Choosing moments to bound the energy of an acyclic C₁₄H₁₆ non-Kekulé diradical in the extended Hubbard model

The molecule is C₁₄H₁₆, with the SMILES [CH2]C([CH2])=CC=C(C=C)C=CC=CC=C. Its 14 carbons, numbered in that order, have one π orbital each, and the 13 bonds are 1–2–3, 4–5–6–7–8, 9–10–11–12–13–14, 2–4 and 6–9. The Hamiltonian is H = −t Σ hᵢⱼ + U Σ nᵢ↑nᵢ↓ + V Σ (nᵢ − 1)(nⱼ − 1), where hᵢⱼ = Σσ (c†ᵢσ cⱼσ + h.c.) hops along a bond. Here t = 1, U = 3 and V = 1 on the bonds, so energies are in units of t.

E₀ is the lowest energy of this finite lattice model with 14 π electrons. Which of 11 families of constraints raise a lower bound on it most cheaply?

Bounds are rounded outwards (lower ones down, upper ones up), and in the table of candidates, shares between 1.5% and 2% are rounded down. Unless stated otherwise, gaps and percentages come from the printed numbers.

The Hückel levels are ±2.104, ±1.822, ±1.665, ±1.194, ±0.874, ±0.542 and 0 (twice), so 14 free electrons leave an open shell, with two in the two orbitals at 0, at a total of −16.40. With the interaction, the best determinant found, with Sᶻ = 1, gives E₀ ≤ −9.684, and a matrix-product state of bond dimension 200 gives E₀ ≤ −10.618. Their difference, 0.934, serves as the correlation energy.

A ground state makes the matrix ⟨A†B⟩ positive semidefinite for A, B in any list of operators, and has ⟨A†(Σnᵢ − 14)⟩ = 0, so the least ⟨H⟩ under these conditions is a lower bound. The first list has 1, cᵢσ, nᵢ, nᵢ↑nᵢ↓, cᵢ↑cᵢ↓, the spins Sᵢ and their adjoints. Averaging over spin rotations, particle–hole conjugation and the symmetry (1↔3) leaves 371 unknown moments, and the bound is −16.400, which up to rounding is no better than dropping the interaction. No state has the optimal moments found. They make atom 2 empty, single and double with probabilities p₀ = 0.000, p₁ = 1.000 and p₂ = 0.000, for which Cauchy–Schwarz limits √(⟨h₁₂⟩² + ⟨h₂₃⟩² + ⟨h₂₄⟩²) to √(8p₁)(√p₀ + √p₂) = 0.00, yet they have √(1.272² + 1.272² + 0.849²) = 1.99.

At atom 2 the equations of motion are
  [c₂↑, H] = −c₁↑ − c₃↑ − c₄↑ + 3n₂↓c₂↑ + φc₂↑,
  [n₂↓c₂↑, H] = 3n₂↓c₂↑ + φn₂↓c₂↑ − (n₂↓c₁↑ − S⁻₂c₁↓ + c†₁↓c₂↑c₂↓) − (n₂↓c₃↑ − S⁻₂c₃↓ + c†₃↓c₂↑c₂↓) − (n₂↓c₄↑ − S⁻₂c₄↓ + c†₄↓c₂↑c₂↓),
where φ = (n₁ − 1) + (n₃ − 1) + (n₄ − 1) is the potential of the other atoms.
They suggest some of these 11 candidates, each taken together with adjoints, spin-rotated images and i ↔ j:
- Hubbard operators: nᵢ↓cᵢ↑ on the 14 atoms
- bond hops: c†ᵢσ cⱼσ′ on the 13 bonds
- bond pairs: cᵢσ cⱼσ′ on the 13 bonds
- spin-dressed electrons: Sᶻᵢcⱼ↑ + S⁻ᵢcⱼ↓ on the 13 bonds
- charge-dressed electrons: nᵢcⱼ↑ on the 13 bonds
- pair-dressed holes: c†ⱼ↓cᵢ↑cᵢ↓ on the 13 bonds
- spin-3/2 operators: S⁺ᵢcⱼ↓ on the 13 bonds
- spin-dressed Hubbard operators: Sᶻᵢ(nⱼ↓ − ½)cⱼ↑ + S⁻ᵢ(nⱼ↑ − ½)cⱼ↓ on the 13 bonds
- distant spin dressings: Sᶻᵢcₖ↑ + S⁻ᵢcₖ↓ on the 14 pairs i, k two bonds apart
- three-site density matrices: ρ ⪰ 0 on the 14 connected triples
- four-site density matrices: ρ ⪰ 0 on the 15 connected sets of four

Each round tries every candidate left. The table gives the share of the remaining gap that it closes, and in brackets the moments that it adds. Of those that close at least 2% and a third of the round's largest share, the best per added moment is kept. A row ends when its family is kept, and too large means over 3500 moments. We stop after six rounds. Figures for sets whose bounds aren't printed use unrounded values.

candidate | round 1 | round 2 | round 3 | round 4 | round 5 | round 6
Hubbard operators | 50% (115)
bond hops | 85% (388) | 71% (388)
bond pairs | 29% (134) | 0% (134) | 6% (108) | 0.1% (108) | 1% (108) | 0.3% (108)
spin-dressed electrons | 0% (266) | 11% (387) | 19% (374) | 35% (324)
charge-dressed electrons | 47% (266) | 68% (387) | 13% (374) | 10% (324) | 18% (540)
pair-dressed holes | 31% (242) | 1.5% (375) | 9% (349) | 3% (324) | 7% (540) | 8% (756)
spin-3/2 operators | 0% (158) | 0% (146) | 0% (133) | 1.8% (108) | <0.1% (108) | 0% (108)
spin-dressed Hubbard operators | 0% (291) | 1.8% (387) | 1% (387) | 6% (324) | 8% (540) | 8% (756)
distant spin dressings | 0% (282) | 10% (419) | 9% (419) | 13% (394) | 4% (647) | 12% (852)
three-site density matrices | 68% (467) | 58% (430) | 28% (366)
four-site density matrices | too large | too large | too large | too large | too large | too large

round | added | moments | largest block | seconds for the kept set | E₀ ≥ | gap/correlation energy
1 | Hubbard operators | 486 | 26 | 0.2 | −13.521 | 311%
2 | bond hops | 874 | 26 | 0.9 | −11.466 | 91%
3 | three-site density matrices | 1240 | 26 | 3.0 | −11.229 | 65%
4 | spin-dressed electrons | 1564 | 50 | 4.3 | −11.017 | 43%
5 | charge-dressed electrons | 2104 | 74 | 9.5 | −10.944 | 35%
6 | distant spin dressings | 2956 | 99 | 15 | −10.904 | 31%

The spin-dressed electrons work together with the Hubbard operators: they raise the bound by under 0.001 in round 1, but by 0.306 in round 2. Once the bond hops are in, the gain from charge-dressed electrons falls from 1.982 to 0.107. Leaving one family out of the final set multiplies its gap by 1.26 (Hubbard operators), 1.16 (bond hops), 1.43 (three-site density matrices), 1.49 (spin-dressed electrons), 1.34 (charge-dressed electrons) and 1.14 (distant spin dressings).

Here are some uncertified moments of the optima found, beside the symmetry-averaged trial state's. Some spin correlations are left out.

moment | round 1 | round 2 | round 6 | trial state
⟨n₁↑n₁↓⟩ | 0.083 | 0.092 | 0.093 | 0.094
⟨n₂↑n₂↓⟩ | 0.206 | 0.184 | 0.186 | 0.186
⟨n₄↑n₄↓⟩ | 0.171 | 0.146 | 0.152 | 0.157
⟨n₅↑n₅↓⟩ | 0.191 | 0.163 | 0.168 | 0.171
⟨n₆↑n₆↓⟩ | 0.213 | 0.168 | 0.179 | 0.180
⟨h₁₂⟩ | 1.227 | 1.198 | 1.138 | 1.159
⟨h₂₄⟩ | 0.886 | 0.902 | 0.845 | 0.784
⟨h₄₅⟩ | 1.471 | 1.387 | 1.378 | 1.403
⟨h₅₆⟩ | 1.021 | 1.042 | 0.988 | 0.958
⟨h₆₇⟩ | 0.989 | 0.932 | 0.858 | 0.817
⟨S₁·S₂⟩ | – | – | −0.256 | −0.264
⟨S₂·S₄⟩ | – | – | −0.141 | −0.116
⟨S₄·S₅⟩ | – | – | −0.339 | −0.336
⟨S₅·S₆⟩ | – | – | −0.190 | −0.165

The mean occupations per one-electron orbital, each rounded on its own, are:

level | round 1 | round 2 | round 6 | trial state
−2.104 | 1.995 | 1.982 | 1.951 | 1.951
−1.822 | 1.989 | 1.972 | 1.940 | 1.938
−1.665 | 1.987 | 1.966 | 1.935 | 1.928
−1.194 | 1.968 | 1.935 | 1.914 | 1.899
−0.874 | 1.936 | 1.894 | 1.867 | 1.867
−0.542 | 1.870 | 1.784 | 1.779 | 1.796
0.000 | 1.000 | 1.000 | 1.000 | 1.000
0.542 | 0.130 | 0.216 | 0.221 | 0.204
0.874 | 0.064 | 0.106 | 0.133 | 0.133
1.194 | 0.032 | 0.065 | 0.086 | 0.101
1.665 | 0.013 | 0.034 | 0.065 | 0.072
1.822 | 0.011 | 0.028 | 0.060 | 0.062
2.104 | 0.005 | 0.018 | 0.049 | 0.049

With the multipliers checked in interval arithmetic, the families kept give −10.904 ≤ E₀ ≤ −10.618. For other values of V, here is the bracket with the first list and Hubbard operators, and the share of it that one more family closes. Families that would need 1800 moments or more in the original model are left out.

V | 0 | 0.375 | 0.75 | 1.5 | 3
E₀ ≤ | −8.920 | −9.490 | −10.135 | −11.764 | −19.922
E₀ ≥ | −10.033 | −11.157 | −12.490 | −16.104 | −27.280
bond hops | 10% | 45% | 63% | 78% | 65%
bond pairs | 0% | 0% | 0% | <0.1% | 0.1%
spin-dressed electrons | 55% | 31% | 17% | 6% | 2%
charge-dressed electrons | 17% | 47% | 62% | 73% | 57%
pair-dressed holes | 8% | 5% | 3% | 1% | 2%
spin-3/2 operators | 0% | 0% | 0% | 0% | 0%
spin-dressed Hubbard operators | 24% | 11% | 4% | 0.4% | 1%
distant spin dressings | 34% | 21% | 13% | 5% | 2%
three-site density matrices | 30% | 49% | 56% | 60% | 51%